An angle-dependent inverse-square term in two dimensions

(a) In polar coordinates in two dimensions, let K = −∇² − 4/r + V(θ)/r² with V = 1 + (1/4) cos 2θ − 2 cos 4θ (ħ²/2m = 1). Decide whether K is bounded below, and if so enclose its lowest energy E₀.
(b) As in (a), with V = 1 + (1/2) cos 2θ − 2 cos 4θ.
(c) As in (a), with V = 6 + 9 cos 2θ − 2 cos 4θ.

Bounds are rounded outwards (lower ones down, upper ones up). Gaps and percentages come from the rounded numbers as printed.

(a) Let Λ be the lowest level of the angular operator H = −d²/dθ² + V. The radial problem has Λ/r², so by Hardy's inequality K is bounded below if Λ > 0, and not if Λ < 0. The ground state of H has no node, so work among states even in θ. With c = cos θ ∈ [−1, 1], V = −16c⁴ + 33c²/2 − 5/4.

For real W(θ), integrating ‖ψ′ + Wψ‖² by parts gives H = A†A + U, with A = d/dθ + W and U = V + W′ − W². As A†A ≥ 0, Λ ≥ inf U, and a number lies under U if the difference can be written with no negative term. With W = (bc³ + ac) sin θ, U = b²c⁸ + (2ab − b²)c⁶ + (a² − 2ab + 4b − 16)c⁴ + (−a² + 2a − 3b + 33/2)c² − a − 5/4, and inf U is largest near a = −2.21 and b = 3.71. For W = (11c³/3 − 13c/6) sin θ,
  W′ = 44c⁴/3 − 46c²/3 + 13/6 and W² = −121c⁸/9 + 88c⁶/3 − 247c⁴/12 + 169c²/36
  U = 121c⁸/9 − 88c⁶/3 + 77c⁴/4 − 127c²/36 + 11/12
  U − 7/10 = (121/9)(c⁴ − 12c²/11 + 1/8)² + c²(5/36 − c²/9) + 19/2880 ≥ 0
so Λ ≥ 7/10 = 0.7.

Take ψ = 1 − c² + 4c⁴/5, so that ψ′ = (2c − 16c³/5) sin θ. Averaging over the normalized measure, ⟨cⁿ⁺²⟩/⟨cⁿ⟩ = (n + 1)/(n + 2) and odd moments vanish, so ⟨c²⟩ = 1/2, ⟨c⁴⟩ = 3/8, ⟨c⁶⟩ = 5/16, ⟨c⁸⟩ = 35/128, ⟨c¹⁰⟩ = 63/256 and ⟨c¹²⟩ = 231/1024. Then
  norm = ⟨16c⁸/25 − 8c⁶/5 + 13c⁴/5 − 2c² + 1⟩ = 7/40 − 1/2 + 39/40 − 1 + 1 = 13/20
  kinetic = ⟨−256c⁸/25 + 576c⁶/25 − 84c⁴/5 + 4c²⟩ = −14/5 + 36/5 − 63/10 + 2 = 1/10
  potential = ⟨−256c¹²/25 + 904c¹⁰/25 − 344c⁸/5 + 769c⁶/10 − 209c⁴/4 + 19c² − 5/4⟩ = −231/100 + 7119/800 − 301/16 + 769/32 − 627/32 + 19/2 − 5/4 = 371/800
and Λ ≤ (1/10 + 371/800)/(13/20) = 451/520 < 0.8674.

So K is bounded below. Its Friedrichs extension has E₀ = −16/(1 + 2√Λ)², which increases with Λ: E₀ ≥ −16/(1 + 2√(7/10))² = −16/(1 + √70/5)² > −2.2389 and E₀ ≤ −16/(1 + 2√(451/520))² < −1.9525.

So −2.2389 ≤ E₀ ≤ −1.9525, a gap of 15% of the binding energy. Numerically (uncertified) E₀ ≈ −1.95661. On the same scale the lower bound misses it by 14%, and the upper by 0.21%.

(b) With c = cos θ ∈ [−1, 1], V = −16c⁴ + 17c² − 3/2.

With W = (bc³ + ac) sin θ, U = b²c⁸ + (2ab − b²)c⁶ + (a² − 2ab + 4b − 16)c⁴ + (−a² + 2a − 3b + 17)c² − a − 3/2, and inf U is largest near a = −2.40 and b = 3.55. For W = (18c³/5 − 12c/5) sin θ,
  W′ = 72c⁴/5 − 78c²/5 + 12/5 and W² = −324c⁸/25 + 756c⁶/25 − 576c⁴/25 + 144c²/25
  U = 324c⁸/25 − 756c⁶/25 + 536c⁴/25 − 109c²/25 + 9/10
  U − 3/5 = (324/25)(c⁴ − 7c²/6 + 3/20)² + c²(22/125 − 11c²/125) + 21/2500 ≥ 0
so Λ ≥ 3/5 = 0.6.

Take ψ = 1 − c² + 2c⁴/3, so that ψ′ = (2c − 8c³/3) sin θ. Averaging over the normalized measure, ⟨cⁿ⁺²⟩/⟨cⁿ⟩ = (n + 1)/(n + 2) and odd moments vanish, so ⟨c²⟩ = 1/2, ⟨c⁴⟩ = 3/8, ⟨c⁶⟩ = 5/16, ⟨c⁸⟩ = 35/128, ⟨c¹⁰⟩ = 63/256 and ⟨c¹²⟩ = 231/1024. Then
  norm = ⟨4c⁸/9 − 4c⁶/3 + 7c⁴/3 − 2c² + 1⟩ = 35/288 − 5/12 + 7/8 − 1 + 1 = 167/288
  kinetic = ⟨−64c⁸/9 + 160c⁶/9 − 44c⁴/3 + 4c²⟩ = −35/18 + 50/9 − 11/2 + 2 = 1/9
  potential = ⟨−64c¹²/9 + 260c¹⁰/9 − 182c⁸/3 + 221c⁶/3 − 107c⁴/2 + 20c² − 3/2⟩ = −77/48 + 455/64 − 3185/192 + 1105/48 − 321/16 + 10 − 3/2 = 3/8
and Λ ≤ (1/9 + 3/8)/(167/288) = 140/167 < 0.839.

So K is bounded below. Its Friedrichs extension has E₀ = −16/(1 + 2√Λ)², which increases with Λ: E₀ ≥ −16/(1 + 2√(3/5))² > −2.463 and E₀ ≤ −16/(1 + 2√(140/167))² < −1.996.

So −2.463 ≤ E₀ ≤ −1.996, a gap of 23% of the binding energy. Numerically (uncertified) E₀ ≈ −2.0073. On the same scale the lower bound misses it by 23%, and the upper by 0.56%.

(c) With c = cos θ ∈ [−1, 1], V = −16c⁴ + 34c² − 5.

With W = (bc³ + ac) sin θ, U = b²c⁸ + (2ab − b²)c⁶ + (a² − 2ab + 4b − 16)c⁴ + (−a² + 2a − 3b + 34)c² − a − 5, and inf U is largest near a = −5.13 and b = −1.09. For W = (−9c³/8 − 41c/8) sin θ,
  W′ = −9c⁴/2 − 55c²/8 + 41/8 and W² = −81c⁸/64 − 657c⁶/64 − 943c⁴/64 + 1681c²/64
  U = 81c⁸/64 + 657c⁶/64 − 369c⁴/64 + 55c²/64 + 1/8
  U − 1/8 = 81c⁸/64 + 657c⁶/64 − 369c⁴/64 + 55c²/64 = c²(c² − 1/3)²(81c²/64 + 423/64) + (9/2)c²(c² − 1/6)² ≥ 0
so Λ ≥ 1/8 > 0.12.

Take ψ = 1 − 21c²/10 + 6c⁴/5, so that ψ′ = (21c/5 − 24c³/5) sin θ. Averaging over the normalized measure, ⟨cⁿ⁺²⟩/⟨cⁿ⟩ = (n + 1)/(n + 2) and odd moments vanish, so ⟨c²⟩ = 1/2, ⟨c⁴⟩ = 3/8, ⟨c⁶⟩ = 5/16, ⟨c⁸⟩ = 35/128, ⟨c¹⁰⟩ = 63/256 and ⟨c¹²⟩ = 231/1024. Then
  norm = ⟨36c⁸/25 − 126c⁶/25 + 681c⁴/100 − 21c²/5 + 1⟩ = 63/160 − 63/40 + 2043/800 − 21/10 + 1 = 109/400
  kinetic = ⟨−576c⁸/25 + 1584c⁶/25 − 1449c⁴/25 + 441c²/25⟩ = −63/10 + 99/5 − 4347/200 + 441/50 = 117/200
  potential = ⟨−576c¹²/25 + 648c¹⁰/5 − 7188c⁸/25 + 16197c⁶/50 − 3857c⁴/20 + 55c² − 5⟩ = −2079/400 + 5103/160 − 12579/160 + 16197/160 − 11571/160 + 55/2 − 5 = −51/100
and Λ ≤ (117/200 − 51/100)/(109/400) = 30/109 < 0.28.

So K is bounded below. Its Friedrichs extension has E₀ = −16/(1 + 2√Λ)², which increases with Λ: E₀ ≥ −16/(1 + 2√(1/8))² = −16/(1 + √2/2)² > −5.50 and E₀ ≤ −16/(1 + 2√(30/109))² < −3.81.

So −5.50 ≤ E₀ ≤ −3.81, a gap of 37% of the binding energy. Numerically (uncertified) E₀ ≈ −4.547. On the same scale the lower bound misses it by 21%, and the upper by 16%.